Landau levels with both Rashba and Dresselhaus coupling

An electron in the continuum plane has H = ½π² + 0.4(σ_xπ_y − σ_yπ_x) + 0.1(σ_xπ_x − σ_yπ_y) − 0.1σ_z, with π = p + ½(−y, x) for a field B = 1, Pauli matrices σ and ħ = m = e = 1. With n the Landau index, the parity (−1)ⁿσ_z is conserved. Enclose E, the third Landau level of parity +1.

Bounds, including intermediate ones, are rounded outwards (lower ones down, upper ones up). Relative gaps and percentages come from the printed numbers.

The state (n, σ_z) has energy (n + ½) − 0.1σ_z. The Rashba term joins (n, ↑) to (n + 1, ↓), with the squared element 2·1·0.4²(n + 1) = 0.32(n + 1). The Dresselhaus term joins (n, ↓) to (n + 1, ↑), with 0.02(n + 1). The sector is a chain with energies aᵢ and bonds bᵢ from i to i + 1:
i | n, spin | aᵢ | bᵢ²
0 | 0, ↑ | 0.4 | 0.32
1 | 1, ↓ | 1.6 | 0.04
2 | 2, ↑ | 2.4 | 0.96
3 | 3, ↓ | 3.6 | 0.08
4 | 4, ↑ | 4.4 | 1.6
5 | 5, ↓ | 5.6 | 0.12
6 | 6, ↑ | 6.4 | 2.24
7 | 7, ↓ | 7.6 | 0.16

Cutting the chain gives upper bounds. For lower bounds, Cauchy–Schwarz trades each bond b of the tail for shifts −w and −b²/w of its two sites. If the tail then stays above ε, there are at most as many levels below ε as negative pivots dᵢ = aᵢ − ε − bᵢ²/dᵢ₊₁.

Keep 3 sites, with w alternating between 0.62 and 0.045 from b₂ on. Site 3 becomes 3.6 − 0.045 − 0.96/0.62 ≥ 2.00, and site 4 becomes 4.4 − 0.62 − 0.08/0.045 ≥ 2.00. Every two sites these rise by 0.97 and 1.1. At ε = 1.99:
  d₂ = 0.41 − 0.62 ≈ −0.210
  d₁ = −0.39 + 0.04/0.210 ≈ −0.1995
  d₀ = −1.59 + 0.32/0.1995 ≈ 0.014
With two negative pivots, E ≥ 1.99. The plain cut at ε = 2.46 has
  d₂ = −0.06
  d₁ = −0.86 + 0.04/0.0600 ≈ −0.193
  d₀ = −2.06 + 0.32/0.193 ≈ −0.40
With three negative pivots, E ≤ 2.46.

Keep 6 sites, with w alternating between 0.031 and 0.41 from b₅ on. Site 6 becomes 6.4 − 0.41 − 0.12/0.031 ≥ 2.119032, and site 7 becomes 7.6 − 0.031 − 2.24/0.41 ≥ 2.105585. Every two sites these rise by 0.71 and 0.44. At ε = 1.993857:
  d₅ = 3.606143 − 0.031 ≈ 3.57514
  d₄ = 2.406143 − 1.6/3.57514 ≈ 1.95861
  d₃ = 1.606143 − 0.08/1.95861 ≈ 1.5652977
  d₂ = 0.406143 − 0.96/1.5652977 ≈ −0.2071589
  d₁ = −0.393857 + 0.04/0.2071589 ≈ −0.2007685
  d₀ = −1.593857 + 0.32/0.2007685 ≈ 0.000019
With two negative pivots, E ≥ 1.993857. The plain cut at ε = 1.993870 has
  d₅ = 3.60613
  d₄ = 2.40613 − 1.6/3.60613 ≈ 1.96244106
  d₃ = 1.60613 − 0.08/1.96244106 ≈ 1.5653644445
  d₂ = 0.40613 − 0.96/1.5653644445 ≈ −0.2071457157
  d₁ = −0.39387 + 0.04/0.2071457157 ≈ −0.2007692165
  d₀ = −1.59387 + 0.32/0.2007692165 ≈ −0.00000015
With three negative pivots, E ≤ 1.993870.

In exact arithmetic, with gaps relative to the cyclotron energy 1:
sites | first w | lower | upper | relative gap | seconds
3 | 0.62 | 1.99 | 2.46 | 0.47 | 0.04
4 | 0.041 | 1.9938 | 2.0001 | 0.0063 | 0.04
5 | 0.45 | 1.9938 | 1.9951 | 0.0013 | 0.03
6 | 0.031 | 1.993857 | 1.993870 | 1.3e-5 | 0.03
8 | 0.027 | 1.9938583722 | 1.9938583780 | 5.8e-9 | 0.04

The eigenstate's weights on sites 0 to 5 are about 0.0518, 0.4112, 0.3833, 0.1502, 0.0031 and 3.9e-4 (uncertified). They give ⟨σ_z⟩ ≈ −0.124. Second-order perturbation theory from site 2 gives 2.4 + 0.04/0.8 − 0.96/1.2 ≈ 1.650, which is below the best lower bound by 34% of 1.

The first three levels of each parity:
parity | level | lower | upper
+1 | 1 | 0.17254 | 0.17255
+1 | 2 | 1.67136 | 1.67137
+1 | 3 | 1.99385 | 1.99386
−1 | 1 | 0.56159 | 0.56160
−1 | 2 | 1.03069 | 1.03070
−1 | 3 | 2.62063 | 2.62064
The ground level has parity +1, and the first gap lies between 0.38904 and 0.38906, against 0.2 without spin–orbit coupling.